Ground-state energy in 7 dimensions of matter with the Yukawa repulsion exp(−6r)/r

Identical classical particles lie in 7 dimensions at mean density 1, with the pair energy v(r) = exp(−6r)/r. Bound e₀, the infimum of the energy per particle e over all periodic configurations, with any cell and any number of particles in it.

Bounds are rounded outwards (lower ones down, upper ones up). Gaps come from the printed bounds.

The potential is a mixture of Gaussians, v = ∫ exp(−τr²) dμ with dμ = exp(−9/τ) dτ/√(πτ). Each is positive and has a positive transform, so it contributes at least the larger of 0 and [(π/τ)^(7/2) − 1]/2. So split v at τ = π into the narrow part s and the wide part w, with ŵ(k) = ∫₀^π (π/τ)^(7/2) exp(−π²k²/τ) dμ. Poisson summation gives
e = b + ½ Σ n s(r) + ½ Σ m ŵ(k),
where n is the mean number of partners at distance r, m ≥ 0 is the Bragg intensity at |k| > 0 (1 for each reciprocal vector of a lattice), and transforms use exp(−2πik·x). Both sums are nonnegative, as in Onsager's argument, so e₀ ≥ b = [ŵ(0) − w(0)]/2 ≈ (0.0386327 − 0.0139014)/2, which rounds down to 0.0123656.

The lowest six of 8 crystals, with both sums taken over all shells and their tails bounded:
crystal | first two r (n) | ½ Σ n s | first two k (m) | ½ Σ m ŵ | e, at most
D₇⁺ | 1.323 (64), 1.414 (84) | 0.0029105 | 1.323 (64), 1.414 (84) | 0.0017515 | 0.017028
E₇ | 1.346 (126), 1.903 (756) | 0.003014 | 1.287 (56), 1.486 (126) | 0.001835 | 0.017215
E₇* | 1.287 (56), 1.486 (126) | 0.003105 | 1.346 (126), 1.903 (756) | 0.001807 | 0.017278
D₇ | 1.281 (84), 1.811 (574) | 0.003929 | 1.104 (14), 1.461 (128) | 0.002453 | 0.018748
D₇* | 1.104 (14), 1.461 (128) | 0.004669 | 1.281 (84), 1.811 (574) | 0.002256 | 0.019291
A₇ | 1.219 (56), 1.724 (420) | 0.00490124 | 1.085 (16), 1.421 (56) | 0.00291220 | 0.020180

The sums can't both be small. For any radial Schwartz function g, Σ n g(r) − Σ m ĝ(k) = ĝ(0) − g(0), so g ≤ s and ĝ ≥ −ŵ give Cohn and Kumar's bound e₀ ≥ b + [ĝ(0) − g(0)]/2. One shell, the same in r and k, satisfies this identity for every cubic in x = πr² times e⁻ˣ if 8x² − 66x + 99 = 0 and n = m = eˣ/((4/7)x − 1). The larger root is x = 6.279, so r = 1.4138 and n = 206.1. A cubic can thus gain at most (206.1/2)(2.326×10⁻⁵ + 1.452×10⁻⁵), which rounds up to 0.00390. With x = πr² and y = πk², the transform takes x, x², x³ times e⁻ˣ to 3.5 − y, 15.75 − 9y + y², 86.625 − 74.25y + 16.5y² − y³ times e⁻ʸ. So
g = (−0.000554 + 0.000823x + 0.0011x² − 0.000144x³) e⁻ˣ has
ĝ = (0.0071775 − (3.1×10⁻⁵)y − 0.001276y² + 0.000144y³) e⁻ʸ.
Interval arithmetic proves both inequalities for this pair, which gains 0.00386575: e₀ ≥ 0.01623.

Optimized polynomials, verified in the same way. Gaps are relative to the upper bound. The shells (uncertified) are the first with a weight over 0.001 in the relaxed optimum, the cheapest n, m ≥ 0 that obey Poisson's formula to that degree. No configuration need have them.
degree | r (n) | k (m) | lower bound | gap | seconds
3 | 1.414 (206) | 1.414 (206) | 0.016258 | 4.5% | 0.08
7 | 1.374 (154), 2.037 (1574) | 1.374 (154), 2.037 (1574) | 0.016770 | 1.5% | 0.07
11 | 1.368 (147), 1.988 (1161) | 1.368 (147), 1.988 (1161) | 0.016848 | 1.1% | 0.1
19 | 1.366 (145), 1.972 (1041) | 1.366 (145), 1.972 (1041) | 0.016869 | 0.93% | 0.1
31 | 1.366 (145), 1.971 (1031) | 1.366 (145), 1.971 (1031) | 0.016871 | 0.92% | 0.2
So 0.016871 ≤ e₀ ≤ 0.017028.

On the D₇⁺ crystal, the slack n (s − g)/2 or m (ŵ + ĝ)/2 of the last g is shared as 29.6% at r = 1.323, 23.0% at r = 1.414, 1.5% at r = 1.936, 23.2% at k = 1.323, 19.0% at k = 1.414, 1.5% at k = 1.936 and 2.2% farther out.

With the g of degree 31, Σ n (s − g) is at most twice the gap of 0.000157 in any configuration at least as good as the best crystal here. For r ≤ 1.1, s − g ≥ 0.00024, so a particle averages at most 1.4 partners there, where an ideal gas has 9.2.